Stark shift of cyclopropyl thiocyanate at 1 kV/cm

Treat cyclopropyl thiocyanate (SMILES N#CSC1CC1), with the dihedral H–C–S–C near 75°, as a rigid rotor with principal axes a, b and c, ignoring nuclear spin and any torsion or inversion (whose tunnelling can average away a component of a real dipole). Its calculated dipole (B3LYP/def2-SVPD) is 4.56 D along the a axis, 0.8 D along the b axis and 0.31 D along the c axis. With no angular momentum about the field, a state is a function of the field's direction n = (x, y, z) in the frame (a, b, c). In GHz, with its rounded rotational constants, a coupling of 0.5034 per D·kV/cm and L = −i n×∇ on the unit sphere,

H = 6.93 L_x² + 1.85 L_y² + 1.56 L_z² − 2.3x − 0.4y − 0.16z.

Bound its lowest eigenvalue E, and how well 1 kV/cm orients the dipole. All claims are about this model, not about experiment.

Bounds, including derived ones and any figure marked "at least", are rounded outwards (lower ones down, upper ones up), and the field term's minimum is rounded down. Gaps and percentages come from the printed bounds.

The field term alone gives E ≥ −2.34001. To use the kinetic energy, take Barta's bound E ≥ min Hψ/ψ with ψ = exp(k·n). The linear part of this local energy is (3.41k_x − 2.3)x + (8.49k_y − 0.4)y + (8.78k_z − 0.16)z, and the rest is −6.93(n×k)_x² − 1.85(n×k)_y² − 1.56(n×k)_z². Cancelling the linear part, with k ≈ (0.674, 0.0471, 0.0182), proves E ≥ −0.858. The better choice k = (0.53, 0.042, 0.0165) has

Hψ/ψ ≈ −0.4927x − 0.0434y − 0.0151z − 0.0033x² + 0.0695xy + 0.0324xz − 0.4401y² + 0.0096yz − 0.5319z².

Add 0.533(x² + y² + z² − 1), which is zero, and complete the squares:

0.5297(x + 0.06555y + 0.03054z − 0.465)² + 0.09063(y + 0.04129z − 0.06136)² + 0.0004619(z + 0.4072)² − 0.648.

Done in exact fractions, this gives E ≥ −0.648.

From above, k = (0.61, 0.045, 0.02) has |⟨n⟩| = coth 2|k| − 1/(2|k|) = 0.372300, with |k| = 0.611984, and energy (0.372300/0.611984)(1.705·0.61² + 4.245·0.045² + 4.39·0.02² − 2.3·0.61 − 0.4·0.045 − 0.16·0.02). Hence E ≤ −0.4741.

For a convergent ladder, keep the spherical harmonics up to J, and within the rest replace the field term by its minimum, about −2.34001. That lowers H and leaves only shell J + 1 coupled; higher shells lie above 1.56(J + 2)(J + 3) − 2.34001. At J = 0 the coupled levels solve E = −2.3²/[3(1.070 − E)] − 0.4²/[3(6.150 − E)] − 0.16²/[3(6.440 − E)], and the bound is the least of all these.

J | lower | Ritz (upper) | gap/|E| | time
0 | −0.91 | 0 | 191% | 5 ms
1 | −0.481 | −0.462 | 4.0% | 6 ms
2 | −0.47693 | −0.47682 | 0.023% | 5 ms
3 | −0.47691502 | −0.47691483 | 4.0×10⁻⁵% | 8 ms
4 | −0.47691501 | −0.47691500 | 2.1×10⁻⁶% | 20 ms

So the exponentials miss E by 36% from below and 0.59% from above, and the ladder passes them at J = 1 and J = 2. Second-order perturbation theory, −(2.3²/3.41 + 0.4²/8.49 + 0.16²/8.78)/3 = −0.5244, is too low by at least 0.047. Harmonic libration about the field, with quanta 2.716 and 3.065, gives half their sum less 2.34001, or 0.5505, too high by at least 1.0. Taken alone, the dipole along a gives [−0.47051, −0.47050], the dipole along b gives [−0.0062789, −0.0062788] and the dipole along c gives [−0.00097184, −0.00097183]; their sum is too low by at least 0.00083.

E is concave in the field, and its slope against the relative field is −√(2.3² + 0.4² + 0.16²)⟨cos⟩, for the angle between dipole and field. At 0.99 and 1.01 kV/cm it is at least −0.468185 and −0.485708, against at most −0.476915 midway. So (−0.468185 + 0.476915)/0.01 ≤ √(2.3² + 0.4² + 0.16²)⟨cos⟩ ≤ (−0.476915 + 0.485708)/0.01, and for cyclopropyl thiocyanate ⟨cos⟩ lies in [0.3730, 0.3758]. The last Ritz state has ⟨n⟩ = (0.375, 0.028, 0.011), uncertified, for a dipole along (0.983, 0.171, 0.068). The next eigenvalue of this H, 3.41 above E without a field, lies in [3.667665, 3.667666] by the last row's matrices, which is 4.14458 to 4.14459 above it.

Gaps and ratios use the printed bounds unless stated. Intermediate decimals and uncertified values are each rounded from full precision. The comparisons with E use the table's best bounds, which are tighter than the worked exponentials'.